The form factor and mean inverse square radius of a valence electron in Hellmann's pseudopotential, for l = 1

One particle moves in the 3D continuum with H = −½∇² + V, where V = −1/r + 3 exp(−4r)/r. Its lowest state with angular momentum l = 1 is ψ, with energy E₀. Enclose the form factor F = ⟨sin(qr)/(qr)⟩ at q = 1/3 and the mean inverse square radius ⟨1/r²⟩, using trial functions that are r exp(−κr) times a polynomial of n terms. Bounds are rounded outwards. Widths are taken from the printed bounds; other table entries, intermediate steps and diagnostics use unrounded values.

The bound τ is rounded up, except where it multiplies another number. The table's energies E and the margin after “within” are rounded up too.

The core term is positive, so V ≥ −1/r, and the second l = 1 level is at least that Coulomb problem's, β = −1/18.

Take the radial trial function φ = (1 + r/4)g, with g = r exp(−3r/5). Averages over the density g²r² are [rᵏ exp(−μr)] = (324/3125)(k + 4)!/(6/5 + μ)^(k + 5). Hφ = hg, with h = −3/(10r) + 1/50 − 9r/200 + (3/r + 3/4) exp(−4r). The squared norm is 1 + 25/12 + 125/96 = 421/96, while [(1 + r/4)h] ≈ −9/100 − 11/200 − 1/6 − 15/64 + 729/285610 + 729/742586 + 0.0001179933 ≈ −0.542390 and [h²] ≈ 0.0689613. So E ≈ −0.12368, which before rounding leaves the variance σ² ≈ 0.00042833. By Temple and Eckart, φ's angle to ψ has tan θ ≤ τ = σ/(β − E) = 0.020696/0.068125 ≈ 0.3038.

Expanding ⟨ψ|A|φ⟩ about either state shows that their means differ by at most τ(Δ + Δ_ψ), where Δ and Δ_ψ are the standard deviations of A in φ and ψ. For A = sin(r/3)/(r/3), φ has ⟨A⟩ ≈ 0.5761 and ⟨A²⟩ ≈ 0.40373, so Δ = 0.2681. The gap limits ψ's spread: Aψ's excited part has the energy ½⟨A′²⟩, so Δ_ψ² ≤ ⟨A′²⟩/(2(β − E)) ≤ 0.4516², as |A′| ≤ 1/6. So ⟨A⟩ ≤ 0.5761 + 0.3038×(0.2681 + 0.4516) ≈ 0.795, and likewise ⟨A⟩ ≥ 0.357.

For A = 1/r², Hardy's inequality for l = 1 gives A ≤ 8T/9. For l = 1, the kinetic energy T obeys T/2 − 1/r ≥ −1/4, so T ≤ 2(H + 1/4). The error δ = φ − ψ cos θ has ‖δ‖² ≤ τ²/(1 + τ²) = 0.0845 and, by Temple, ⟨δ|H − E₀|δ⟩ = E − E₀ ≤ σ²/(β − E) = 0.00629. So ⟨δ|T|δ⟩ ≤ 2(0.00629 + 0.0845×0.1263) ≈ 0.0340. In φ, ⟨A⟩ = 798/10525 ≈ 0.07582, and since √⟨A⟩ is a norm, cos θ √⟨A⟩ in ψ is within 0.174 of 0.2754. That gives [0.010, 0.221].

Each row takes the round κ with the least τ, in a range set by a numerical estimate of ⟨r⟩, with round coefficients up to n = 2 and Ritz vectors beyond, all evaluated in exact rationals. The times leave out the search:
n | κ | ms | E | σ | τ | F in φ | in ψ | ⟨1/r²⟩ in φ | in ψ
1 | 2/5 | 0.3 | −0.119537 | 0.0252 | 0.394 | 0.4356 | [0.125, 0.746] | 0.05333 | [0.000, 0.236]
2 | 3/5 | 1 | −0.123680 | 0.0207 | 0.304 | 0.5761 | [0.357, 0.795] | 0.07582 | [0.010, 0.221]
3 | no smaller τ found | – | – | – | – | – | – | – | –
4 | 4/5 | 2 | −0.123854 | 0.0104 | 0.153 | 0.5812 | [0.470, 0.692] | 0.07998 | [0.037, 0.142]
6 | 1 | 5 | −0.123881 | 0.00759 | 0.112 | 0.5791 | [0.498, 0.660] | 0.07981 | [0.047, 0.123]
8 | 1 | 7 | −0.123942 | 0.00102 | 0.0149 | 0.5759 | [0.565, 0.587] | 0.07944 | [0.0745, 0.0845]
12 | 1 | 16 | −0.123944 | 0.000242 | 0.00354 | 0.5757 | [0.5731, 0.5784] | 0.07942 | [0.0782, 0.0807]

The last intervals are 0.92% and 3.1% of their middles wide. Finite differences (uncertified) give F = 0.5757 and ⟨1/r²⟩ = 0.07942, and the rest of the spectrum from −0.0552, so β keeps 99% of the gap. The worked φ's true tan θ is 0.032, against 0.31. For F, the true Δ_ψ is 0.278, against the last row's bound of 0.451.